The magnetization curve of the spin-½ Heisenberg J₁–J₂–J₃ chain

Each site n ∈ ℤ has a spin Sₙ of length ½ (ħ = 1), and

H = H₀ − h Sᶻ_total, with H₀ = Σₙ [Sₙ·Sₙ₊₁ + 2 Sₙ·Sₙ₊₂ + 0.25 Sₙ·Sₙ₊₃].

Bound M, the ground state's Sᶻ per site, for h ≥ 0.

Bounds on energies, M and h are rounded outwards (lower ones down, upper ones up). Widths come from the printed bounds.

Let e(h) be the ground-state energy per site. At h = 3.5, the translates of

K = 0.2 S₁·S₂ + 0.3 S₂·S₃ + 0.3 S₃·S₄ + 0.2 S₄·S₅ + 0.8 S₁·S₃ + 0.4 S₂·S₄ + 0.8 S₃·S₅ + 0.125 S₁·S₄ + 0.125 S₂·S₅ − 0.55 Sᶻ₁ − 0.5 Sᶻ₂ − 1.4 Sᶻ₃ − 0.5 Sᶻ₄ − 0.55 Sᶻ₅

add up to H. The lowest sectors of K begin at −1.070 for total Sᶻ = −½ (10 states), −1.386 for ½ (10), −1.381 for 3/2 (5) and −0.9375 for 5/2 (1). So e(3.5) ≥ −1.386.

Below, L ≤ e comes in the same way from clusters of up to eleven spins, with optimized weights. These are separate certificates, which are not printed, and L(3.5) = −1.269 improves on the bound from K. A matrix-product state with ⟨H₀⟩ ≤ ε and magnetization m (both rounded safely) gives e ≤ U = ε − hm, rounded up. Reversing all spins shows that M ≥ 0 for h > 0. A ground state at h is a trial state at h′, so (h′ − h)M ≤ U(h) − L(h′), and the best h′ on each side gives the last column. A cluster certificate proves M = 0.5 for h > 5.254.

h | ε | m | U | L | proved M
0 | −0.8907 | 0 | −0.8907 | −0.939 | within ±0.063
0.5 | −0.8843 | 0.0247 | −0.8966 | −0.941 | 0 to 0.088
1 | −0.8642 | 0.0514 | −0.9156 | −0.956 | 0 to 0.12
1.5 | −0.8285 | 0.0799 | −0.9483 | −0.984 | 0.007 to 0.15
2 | −0.7746 | 0.1107 | −0.996 | −1.031 | 0.04 to 0.19
2.5 | −0.6989 | 0.1442 | −1.0594 | −1.097 | 0.07 to 0.21
3 | −0.5963 | 0.1815 | −1.1408 | −1.177 | 0.10 to 0.25
3.5 | −0.4587 | 0.2237 | −1.2416 | −1.269 | 0.14 to 0.29
4 | −0.2731 | 0.2731 | −1.3655 | −1.386 | 0.19 to 0.35
4.5 | −0.0178 | 0.3331 | −1.5167 | −1.536 | 0.26 to 0.39
5 | 0.3576 | 0.4119 | −1.7019 | −1.7106 | 0.33 to 0.48
5.5 | 0.8125 | 0.5 | −1.9375 | −1.9375 | 0.5

The trial magnetization rises at every step of this grid until it saturates.

At h = 2.5, the rows 1.5 and 3.5 give (−0.984 + 1.0594)/1 ≤ M ≤ (−1.0594 + 1.269)/1. That interval depends on the cluster as follows. The row S₁…S₅ beats the −1.386 of K on the same cluster, because K has simple weights in place of the optimal ones.

cluster | L(1.5) | L(3.5) | M(2.5) | width, as a part of saturation | time
S₁…S₄ | −1.50001 | −1.50001 | 0 to 0.45 | 90% | 0.05 s
S₁…S₅ | −1.085 | −1.384 | 0 to 0.33 | 66% | 0.09 s
S₁…S₆ | −1.079 | −1.384 | 0 to 0.33 | 66% | 0.1 s
S₁…S₇ | −1.029 | −1.306 | 0.03 to 0.25 | 44% | 0.2 s
S₁…S₈ | −1.024 | −1.303 | 0.03 to 0.25 | 44% | 0.9 s
S₁…S₉ | −1.01 | −1.276 | 0.04 to 0.22 | 36% | 2 s
S₁…S₁₀ | −1.008 | −1.273 | 0.05 to 0.22 | 34% | 4 s
up to 11 spins | −0.984 | −1.269 | 0.07 to 0.21 | 28% | 7 s

The rounded table can't prove an exactly flat plateau, but it limits how wide one can be. A state of magnetization M has ⟨H₀⟩ ≥ L + hM for every row of the first table. To be a ground state it must lie at or below every trial energy, which is possible only between the fields listed here for chosen values of M.

M | ⟨H₀⟩ ≥ | lowest h | highest h
0 | −0.939 | 0 | (−0.8285 + 0.939)/0.0799 ≤ 1.39
1/6 | −0.677 | (−0.677 + 0.8285)/(1/6 − 0.0799) ≥ 1.74 | (−0.2731 + 0.677)/(0.2731 − 1/6) ≤ 3.80
1/4 | −0.386 | (−0.386 + 0.5963)/(0.25 − 0.1815) ≥ 3.07 | (−0.0178 + 0.386)/(0.3331 − 0.25) ≤ 4.44